A spin-4 Bose gas with collision energies 5, 0, 7, 3, 2: bounds for all particle numbers

N bosons of spin f = 4 share one spatial mode, so each has 9 states. With n_F the number of pairs of total spin F = 0, 2, 4, 6, 8,
H = 5 n₀ + 7 n₄ + 3 n₆ + 2 n₈.
Bound the ground-state energy E_N for every N, and the energy per pair e = lim 2E_N/N².

Bounds are rounded outwards (lower ones down, upper ones up), and the certificate's constant and x_F terms down. Gaps and percentages come from the printed numbers.

The energy per pair is linear in the fractions x_F of pairs with each F, and any condensate bounds it from above. In one Zeeman state the x_F are squared Clebsch–Gordan coefficients, and the energies are about 2 for |4⟩, 2.467 for |3⟩, 3.828 for |2⟩, 2.678 for |1⟩ and 3.056 for |0⟩. The lowest has x = (0, 0, 0, 0, 1). Among all superpositions of two Zeeman states, the following have the two lowest interior minima. The state √p |3⟩ + √(1 − p) |−2⟩ has (37/15) p² + (2737/715) (1 − p)² + (3009/715) p(1 − p), which is at most 2.404 at p = 0.826. The state √p |3⟩ + √(1 − p) |2⟩ has (37/15) p² + (2737/715) (1 − p)² + (22/5) p(1 − p), which is at most 2.430 at p = 0.859. A search over all 9 amplitudes finds nothing below the best of these, so e ≤ 2.000, with x ≈ (0, 0, 0, 0, 1.000).

For k = 1, …, 8, the rank-k multipole's square, N + 2 Σ R_k(F) n_F with the 6j symbol R_k(F) = 9{4 4 F; 4 4 k}, isn't negative. So G_k = Σ R_k(F) x_F ≥ −1/(N − 1), which tends to 0. Minimizing over the x_F under such conditions bounds e from below. Start from e ≥ 0 at x₂ = 1, and each time impose the violated one that gains most. Bounds come from the unrounded minima.
1. G₆ = (2860 x₀ − 1469 x₂ + 1030 x₄ + 601 x₆ + 16 x₈)/2860 is −0.514 there. Imposing G₆ ≥ 0 gives e ≥ 1.696, at x₀ = 113/333 and x₂ = 220/333. In its place, G₁ (which was −0.85) would give 1.030, G₃ (which was −0.22) would give 0.920 and G₄ (which was −0.15) would give 0.649.
2. G₇ = (−1430 x₀ + 364 x₂ + 560 x₄ + 76 x₆ + x₈)/1430 is −0.171 there. Imposing G₇ ≥ 0 gives e ≥ 1.958, at x₀ ≈ 0.1339, x₂ ≈ 0.4365 and x₆ ≈ 0.4296. In its place, G₃ (which was −0.48) would give 1.882, G₁ (which was −0.90) would give 1.847 and G₅ (which was −0.054) would give 1.745.
3. G₃ = (−770 x₀ − 167 x₂ + 365 x₄ − 119 x₆ + 196 x₈)/770 is −0.295 there. Imposing G₃ ≥ 0 gives e ≥ 1.966, at x₀ ≈ 0.063, x₂ ≈ 0.207, x₆ ≈ 0.190 and x₈ ≈ 0.540. In its place, G₁ (which was −0.48) would give 1.964.
All 8 now hold. As Σ x_F = 1,
5 x₀ + 7 x₄ + 3 x₆ + 2 x₈ ≥ 1.9662 + 4.56 G₆ + 1.5 G₇ + 0.0275 G₃ + 2.7911 x₄,
so for every N, 1.9662 N(N − 1) − 6.0875 N ≤ 2E_N ≤ 2 N(N − 1). This certificate is rounded.

Unrounded, the best condensate has G₁ ≈ 0.80, G₂ ≈ 0.51, G₃ ≈ 0.25, G₄ ≈ 0.098, G₅ ≈ 0.028, G₆ ≈ 0.0056, G₇ ≈ 0.00070, G₈ ≈ 4.1×10⁻⁵. Its excess of 0.0338 over 1.9662 comes from the certificate's terms (multiplier times value in the unrounded state), led by 4.56·0.00559 for G₆ (75%), 0.0275·0.255 for G₃ (21%) and 1.5·0.000699 for G₇ (3%). The other 1% is rounding.

Any q of the bosons have at least the q-particle ground energy, so that energy per pair also bounds e. It can be taken for the plain H, or after subtracting the best multiples of the G_k.
q | levels | e ≥, plain | e ≥, with G_k | gap | time
2 | 5 | 0.000 | 1.966 | 3.0% | 1 ms
3 | 13 | 1.281 | 1.967 | 2.9% | 0.1 s
4 | 33 | 1.281 | 1.967 | 2.9% | 0.2 s
6 | 151 | 1.787 | 1.987 | 1.1% | 0.2 s
8 | 526 | 1.899 | 1.992 | 0.71% | 0.4 s
Gaps are shares of 47/15 − 2.000, the gain over the mean pair energy. So 1.992 ≤ e ≤ 2.000, with the lower bound from the row q = 8, whose own certificate isn't printed.

At finite N, the bounds on E_N are:
N | ≥ (same certificate) | ≥ (linear program at this N) | ≤ (diagonalization) | ≤ (condensate)
6 | 11.2 | 17.2 | 26.9 | 30.0
8 | 30.7 | 37.7 | 53.2 | 56.0
9 | 43.3 | 50.8 | 71.3 | 72.0
12 | 93.2 | 101.0 | 132.0 | 132.0
16 | 187.2 | 194.7 | 240.0 | 240.0